Density-matrix bounds for triplet AlP as its bond stretches, (6e, 7o)

The bond length is set to r = 1.9, 2.21, 2.7, 3.2, 3.8, 4.4 and 5.5 Å. At each point H is the Coulomb Hamiltonian of 6 electrons in the 7 natural orbitals of a ³B₂ CASSCF/cc-pVDZ solution, with 11 inner orbitals (7 a₁, 2 b₁, 2 b₂) kept full. The orbitals are instead those of ³A₂ at 2.7, 3.2, 3.8, 4.4 and 5.5 Å. This finite model is defined by its integrals in double precision, and its lower bounds say nothing about the continuum.

Orbitals at 2.21 Å (C2v labels; main atomic weights):
1 (b₁): π; P 3p 74%, Al 3p 25%
2 (a₁): σ; Al 3s 55%, P 3p 38%
3 (a₁): mixed σ; Al 3p 38%, P 3p 35%
4 (b₂): π; P 3p 82%, Al 3p 17%
5 (b₁): π*; Al 3p 70%, P 3p 25%
6 (b₂): π*; Al 3p 81%, P 3p 17%
7 (a₁): σ*; Al 3p 44%, P 3p 24%, non-valence 13%

E(r) is H's lowest triplet eigenvalue, in millihartree (mEh) from −582.589 hartree. The correlation energy will mean its depth below Φ, the high-spin determinant of these orbitals with most weight in that state. How do the lower bounds hold up along this path, and what do they prove about its shape?

Energy bounds are rounded outwards (lower ones down, upper ones up). The gaps and percentages that follow come from the printed numbers, and are rounded up where marked ≤.

⟨H⟩ is linear in the one- and two-electron density matrices (the moments), so its minimum under conditions that every state obeys is a lower bound, here certified in interval arithmetic. The minimizing moments are called the optimum. With annihilators a, occupations n = a†a and their total N, ⟨B†B⟩ ≥ 0 for any linear combination B of monomials aa (D), a†a† (Q) or a†a (G). For aaa (T1) or a†aa (T2), the three-electron terms cancel in ⟨B†B + BB†⟩ ≥ 0. With S_z = S = 1, the sum rules are ⟨X(N↑ − 4)⟩ = ⟨X(N↓ − 2)⟩ = ⟨XS₊⟩ = 0 for X = 1 or a†a.

Full CI gives the trial state Ψ, which is numerically exact, so the gaps below are the lower bounds' own slack.
r | state | natural occupations | weight of Φ | correlation energy | E ≤
1.9 Å | ³B₂ | 1.96 1.95 1.01 0.99 0.04 0.03 0.02 | 0.95 | 49.0 | −14.125
2.21 Å | ³B₂ | 1.93 1.93 1.01 0.98 0.07 0.04 0.03 | 0.91 | 57.8 | −57.627
2.7 Å | ³A₂ | 1.96 1.88 1.00 1.00 0.06 0.06 0.04 | 0.91 | 45.4 | −64.871
3.2 Å | ³A₂ | 1.92 1.85 1.00 1.00 0.13 0.05 0.05 | 0.87 | 54.0 | −43.861
3.8 Å | ³A₂ | 1.91 1.62 1.00 1.00 0.38 0.05 0.05 | 0.71 | 76.5 | −24.642
4.4 Å | ³A₂ | 1.91 1.35 1.00 1.00 0.65 0.05 0.05 | 0.52 | 108 | −17.266
5.5 Å | ³A₂ | 1.91 1.11 1.00 1.00 0.89 0.04 0.04 | 0.37 | 152 | −14.523
At 4.4 Å and 5.5 Å, Φ is a poor reference. It may lie well above the Hartree–Fock determinant, which would make the relative gaps there look smaller.

Lower bounds, with each gap as a share of the correlation energy:
r | DQ | DQG | DQG+T1 | DQG+T1+T2
1.9 Å | −222 (424%) | −20.61 (13%) | −16.90 (5.7%) | −14.322 (0.40%)
2.21 Å | −352 (509%) | −69.14 (20%) | −63.09 (9.5%) | −58.138 (0.88%)
2.7 Å | −445 (837%) | −70.29 (12%) | −67.26 (5.3%) | −64.924 (0.12%)
3.2 Å | −546 (930%) | −49.72 (11%) | −46.51 (4.9%) | −43.906 (0.083%)
3.8 Å | −628 (789%) | −29.44 (6.3%) | −26.90 (3.0%) | −24.665 (0.030%)
4.4 Å | −690 (623%) | −21.38 (3.8%) | −19.247 (1.8%) | −17.273 (0.0065%)
5.5 Å | −772 (498%) | −18.34 (2.5%) | −16.250 (1.1%) | −14.524 (≤ 0.00066%)
mean seconds | 0.1 | 0.2 | 0.4 | 2.9

Next is the DQG optimum, uncertified. An eigenvalue is the least value of a condition's mean square over B with coefficients of norm 1 (– if above −10⁻⁵). At 1.9 Å and 2.21 Å another triplet is so close that the optimum may resemble a mixture of states.
r | DQG gap | largest difference from Ψ's occupations | T1 eigenvalue | T2 eigenvalue | gap closed by T1
1.9 Å | 6.485 | 0.25 | −0.0084 | −0.013 | 57%
2.21 Å | 11.513 | 0.37 | −0.017 | −0.025 | 53%
2.7 Å | 5.419 | 0.023 | −0.0088 | −0.014 | 56%
3.2 Å | 5.859 | 0.039 | −0.013 | −0.023 | 55%
3.8 Å | 4.798 | 0.031 | −0.015 | −0.034 | 53%
4.4 Å | 4.114 | 0.030 | −0.018 | −0.040 | 52%
5.5 Å | 3.817 | 0.029 | −0.019 | −0.042 | 55%

At 2.21 Å, where the DQG gap is largest in mEh, Ψ has the leading weights |2211000⟩ 0.911, |0211200⟩ 0.015, |1121100⟩ 0.012 (digits are occupations of that point's natural orbitals, in order). The DQG optimum violates T2, for example on orbitals 1, 4 [π] and 5, 6 [π*]. Take B₁ = a†₅↑a₄↓a₄↑, B₂ = a†₅↑a₆↑a₄↓ and B₃ = a†₁↑a₄↓a₄↑ (braces are anticommutators).
rounded mean of | Ψ | DQG
{B₁†, B₁} = n₄↑n₄↓(1−n₅↑) + (1−n₄↑)(1−n₄↓)n₅↑ = n₅↑ + n₄↑n₄↓ − n₄↑n₅↑ − n₄↓n₅↑ | 0.008 | 0.262
{B₂†, B₂} = n₄↓(1−n₅↑)n₆↑ + (1−n₄↓)n₅↑(1−n₆↑) | 0.037 | 0.023
{B₃†, B₃} = (1−n₁↑)n₄↑n₄↓ + n₁↑(1−n₄↑)(1−n₄↓) | 0.017 | 0.019
{B₁†, B₂} = −[n₄↓(1−n₅↑) − (1−n₄↓)n₅↑]a†₄↑a₆↑ = −(n₄↓ − n₅↑)a†₄↑a₆↑ | 0.003 | 0.039
{B₁†, B₃} = −[n₄↑n₄↓ − (1−n₄↑)(1−n₄↓)]a†₁↑a₅↑ = (1 − n₄↑ − n₄↓)a†₁↑a₅↑ | −0.002 | 0.032
{B₂†, B₃} = −[n₄↓ + (1−n₄↓)]a†₁↑a†₆↑a₅↑a₄↑ = −a†₁↑a†₆↑a₅↑a₄↑ | −0.019 | −0.023
For B = B₁ − 3B₂ − 3B₃, the last column gives ⟨B†B + BB†⟩ = 0.262 + 9×0.023 + 9×0.019 − 6×0.039 − 6×0.032 − 18×0.023 = −0.200, against 0.146 in Ψ. Alone, this 3×3 block gives E ≥ −69.00, closing 1.2% of the gap.

That optimum also violates T1, for example on orbitals 4 [π] and 6 [π*]. For B = a₆↑a₄↓a₄↑, {B†, B} = n₄↑n₄↓n₆↑ + (1−n₄↑)(1−n₄↓)(1−n₆↑) = 1 − n₄↑ − n₄↓ − n₆↑ + n₄↑n₄↓ + n₄↑n₆↑ + n₄↓n₆↑ has the mean 0.005 in Ψ, but −0.009 in that optimum. Alone, this inequality gives E ≥ −69.05, closing 0.8% of the gap.

At 5.5 Å, Ψ has the leading weights |2211000⟩ 0.375, |2111100⟩ 0.310, |2011200⟩ 0.270. The DQG optimum violates T2, for example on orbitals 1 [Al 3sσ], 2 [σ] and 5 [σ*]. Take B₁ = n₁↑a₅↓, B₂ = n₁↓a₅↓ and B₃ = a†₁↑a₂↑a₁↓.
rounded mean of | Ψ | DQG
{B₁†, B₁} = n₁↑n₅↓ + n₁↑(1−n₅↓) = n₁↑ | 0.956 | 0.942
{B₂†, B₂} = n₁↓n₅↓ + n₁↓(1−n₅↓) | 0.957 | 0.941
{B₃†, B₃} = (1−n₁↑)n₁↓n₂↑ + n₁↑(1−n₁↓)(1−n₂↑) | 0.002 | −0.004
{B₁†, B₂} = n₁↑n₁↓n₅↓ + n₁↑n₁↓(1−n₅↓) = n₁↑n₁↓ | 0.955 | 0.940
{B₁†, B₃} = −a†₁↑a†₅↓a₁↑a†₁↑a₂↑a₁↓ = −a†₁↑a†₅↓a₂↑a₁↓ | 0.000 | −0.011
{B₂†, B₃} = −a†₁↑a₂↑a₁↓a†₁↓a†₅↓a₁↓ = a†₁↑a†₅↓a₂↑a₁↓ | 0.000 | 0.011
The last column's −0.004 for B₃ is already impossible, and the cross terms make it worse. For B = B₁ − B₂ + B₃, ⟨B†B + BB†⟩ = 0.942 + 0.941 − 0.004 − 2×0.940 − 2×0.011 − 2×0.011 = −0.045, against 0.005 in Ψ. Alone, this 3×3 block, the better of two tried, gives E ≥ −17.73, closing 16% of the gap.

One point's lower bound and another's upper bound enclose E(5.5 Å) − E(2.7 Å), which the trial energies put at 50.348.
conditions | at least | at most | width over that
DQG | −18.34 − (−64.871) = 46.531 | −14.523 − (−70.29) = 55.767 | 18%
DQG+T1 | −16.250 − (−64.871) = 48.621 | −14.523 − (−67.26) = 52.737 | 8.2%
DQG+T1+T2 | −14.524 − (−64.871) = 50.347 | −14.523 − (−64.924) = 50.401 | 0.11%
DQG+T1 proves that 2.7 Å is the lowest of these points in this orbital space, whereas DQG cannot rule out 2.21 Å. That order need not hold for the real molecule.